First hole band in a continuum model of alternately twisted trilayer MoS₂ at 4.5°, with a 10 meV bias

Take a moiré period of 4.0 nm and a mass of 0.55 mₑ, rounded so that a wave p = (h, j), in reciprocal vectors 60° apart, costs 228|p|² = 228(h² + hj + j²) meV. Summing over g = (1, 0), (−1, 1), (0, −1), and with illustrative couplings, one valley's holes see −22 Σ cos(g·r + 145°) + 5 in layer 1, −44 Σ cos(g·r − 145°) in layer 2 and −22 Σ cos(g·r + 145°) − 5 in layer 3. Tunnelling out of layer 2 multiplies by −13 Σ exp(iq·r), over q = (−1/3, −1/3), (2/3, −1/3), (−1/3, 2/3). Bloch vector k has p = k + G + K in layers 1 and 3 and k + G − K in layer 2, with K = (1/3, 1/3). G is any reciprocal vector. With bands E₁(k) ≤ E₂(k) ≤ …, bound the first one's width W and the gap Δ = min E₂ − max E₁, and test whether the band is topological.

Bounds not marked as approximate are rounded outwards (lower ones down, upper ones up), scaled squared distances up and margins down. Percentages and bounds on W and Δ come from the printed numbers.

The potential is at least −119.7 and the tunnelling at most 55.2 in norm, so H ≥ 228|p|² − 174.9. Using that on the waves beyond a cutoff, in the Schur complement, gives a lower matrix to set against Ritz's. At Γ and ±K, combine each wave with its turns by 120°, which takes (1, 0) to (−1, 1), and by 240°, weighted by 1, ωᵐ and ω²ᵐ, with ω = exp(2πi/3). H conserves this rotation index m, and the waves with |p|² ≤ 1/3 give these small matrices:

k | m | layer: diagonal entry | size of coupling | lowest level ≤ | with more waves
Γ | 0 | 1: 76 + 5 − 22 cos 145° ≈ 99.02; 2: 76 − 44 cos 145° ≈ 112.04; 3: 76 − 5 − 22 cos 145° ≈ 89.02 | 26, 26 | 64.7 | [63.1, 63.2]
Γ | 1 | 1: 76 + 5 − 22 cos 265° ≈ 82.92; 2: 76 − 44 cos 265° ≈ 79.83; 3: 76 − 5 − 22 cos 265° ≈ 72.92 | 13, 13 | 59.8 | [56.6, 56.7]
Γ | 2 | 1: 76 + 5 − 22 cos 25° ≈ 61.06; 2: 76 − 44 cos 25° ≈ 36.12; 3: 76 − 5 − 22 cos 25° ≈ 51.06 | 13, 13 | 25.0 | [20.4, 20.5]
K | 0 | 1: 76 + 5 − 22 cos 145° ≈ 99.02; 2: 0; 3: 76 − 5 − 22 cos 145° ≈ 89.02 | 13√3, 13√3 | −9.7 | [−19.9, −19.8]
K | 1 | 1: 76 + 5 − 22 cos 25° ≈ 61.06; 3: 76 − 5 − 22 cos 25° ≈ 51.06 | 0 | 51.1 | [47.1, 47.2]
K | 2 | 1: 76 + 5 − 22 cos 265° ≈ 82.92; 3: 76 − 5 − 22 cos 265° ≈ 72.92 | 0 | 73.0 | [69.6, 69.7]
−K | 0 | 1: 5; 2: 76 − 44 cos 145° ≈ 112.04; 3: −5 | 13√3, 13√3 | −10.6 | [−13.3, −13.2]
−K | 1 | 2: 76 − 44 cos 25° ≈ 36.12 | – | 36.2 | [25.4, 25.5]
−K | 2 | 2: 76 − 44 cos 265° ≈ 79.83 | – | 79.9 | [73.2, 73.3]

In the whole zone |k| ≤ 1/√3, and one lower matrix serves for all levels below 53 if the omitted waves lie higher:

waves | omitted waves at least | upper − lower for E₁ and E₂ at the corners
36 | 228(√(13/3) − 1/√3)² − 174.9 ≈ 341 | up to about 0.28
63 | 228(√(19/3) − 1/√3)² − 174.9 ≈ 683 | up to about 0.013

The rotations and a mirror with complex conjugation leave 1/6 of the zone, a triangle with corners Γ = (0, 0), K′ = (2/3, −1/3) and K = (1/3, 1/3) (K′ is equivalent to −K). Cut it into cells, and let μ ≤ E₁ be the lower matrix's least eigenvalue. For any point c, μ − 228|k − c|² is concave in k, so its least value at the corners bounds the whole cell. With rounded entries, four triangles give E₁ ≥ −25.4:

corners | μ there | c | 228 × squared distance to c | least difference
Γ, (1/3, −1/6), (1/6, 1/6) | 20.4, 2.3, −4.7 | (0.22, 0.06) | 14.9, 8.8, 2.0 | −6.7
(1/6, 1/6), (1/3, −1/6), K | −4.7, 2.3, −19.9 | (0.33, 0.18) | 6.7, 27.2, 5.5 | −25.4
(1/3, −1/6), (1/2, 0), K | 2.3, −7.8, −19.9 | (0.33, 0.18) | 27.2, 7.0, 5.5 | −25.4
(1/3, −1/6), K′, (1/2, 0) | 2.3, −13.3, −7.8 | (0.61, −0.21) | 15.2, 2.7, 7.6 | −16.0

From above, freeze each cell's lowest state at its centre. Its energy is convex in k, so the corners prove E₁ ≤ 29.5:

corners | frozen state's energy there
Γ, (1/6, −1/12), (1/6, 1/6) | 29.5, 20.2, 4.8
(1/6, −1/12), (1/3, −1/6), (1/6, 1/6) | 19.4, 12.1, 6.4
(1/6, 1/6), (1/3, −1/6), K | −3.8, 26.2, −15.3
(1/3, −1/6), K′, K | 9.0, 7.2, 19.1

E₂ is bounded from below like E₁, after adding to the lower matrix a large multiple of the projector on the centre's lowest state, which has rank one. Conversely, E₁ ≤ −19.831 at K, E₁ ≥ 20.458 at Γ and E₂ ≤ −0.920 at −K, so Δ ≤ −21.378 and W ≥ 40.289. The slack is the distance to that, as a share of it. Now bisect the worst cell repeatedly, each half keeping its parent's bound if that is better. Here the corner values and distances aren't rounded.

triangles, at most | min E₁ ≥ | max E₁ ≤ | min E₂ ≥ | W ≤ | slack | time
4 | −25.2 | 29.5 | −3.9 | 54.7 | 36% | 0.1 s
16 | −19.845 | 20.503 | −0.922 | 40.348 | 0.15% | 0.6 s

So 40.289 ≤ W ≤ 40.348 and −21.425 ≤ Δ ≤ −21.378 meV. The bands overlap in energy, so these bounds don't show that band 1 is separate, or decide its Chern number.

As the phase varies from its 145°, these are the lowest state's m and the least margin by which it lies below the next:

phase | Γ | K | −K
10° | 0, by 58 | 0, by 83 | 0, by 26
40° | 0, by 44 | 0, by 83 | 0, by 22
70° | 0, by 9.2 | 0, by 76 | 0, by 17
100° | 2, by 24 | 0, by 68 | 0, by 13
130° | 2, by 32 | 0, by 66 | 0, by 12
160° | 2, by 22 | 0, by 68 | 0, by 12

So bands 1 and 2 touch at Γ between 70 and 100°.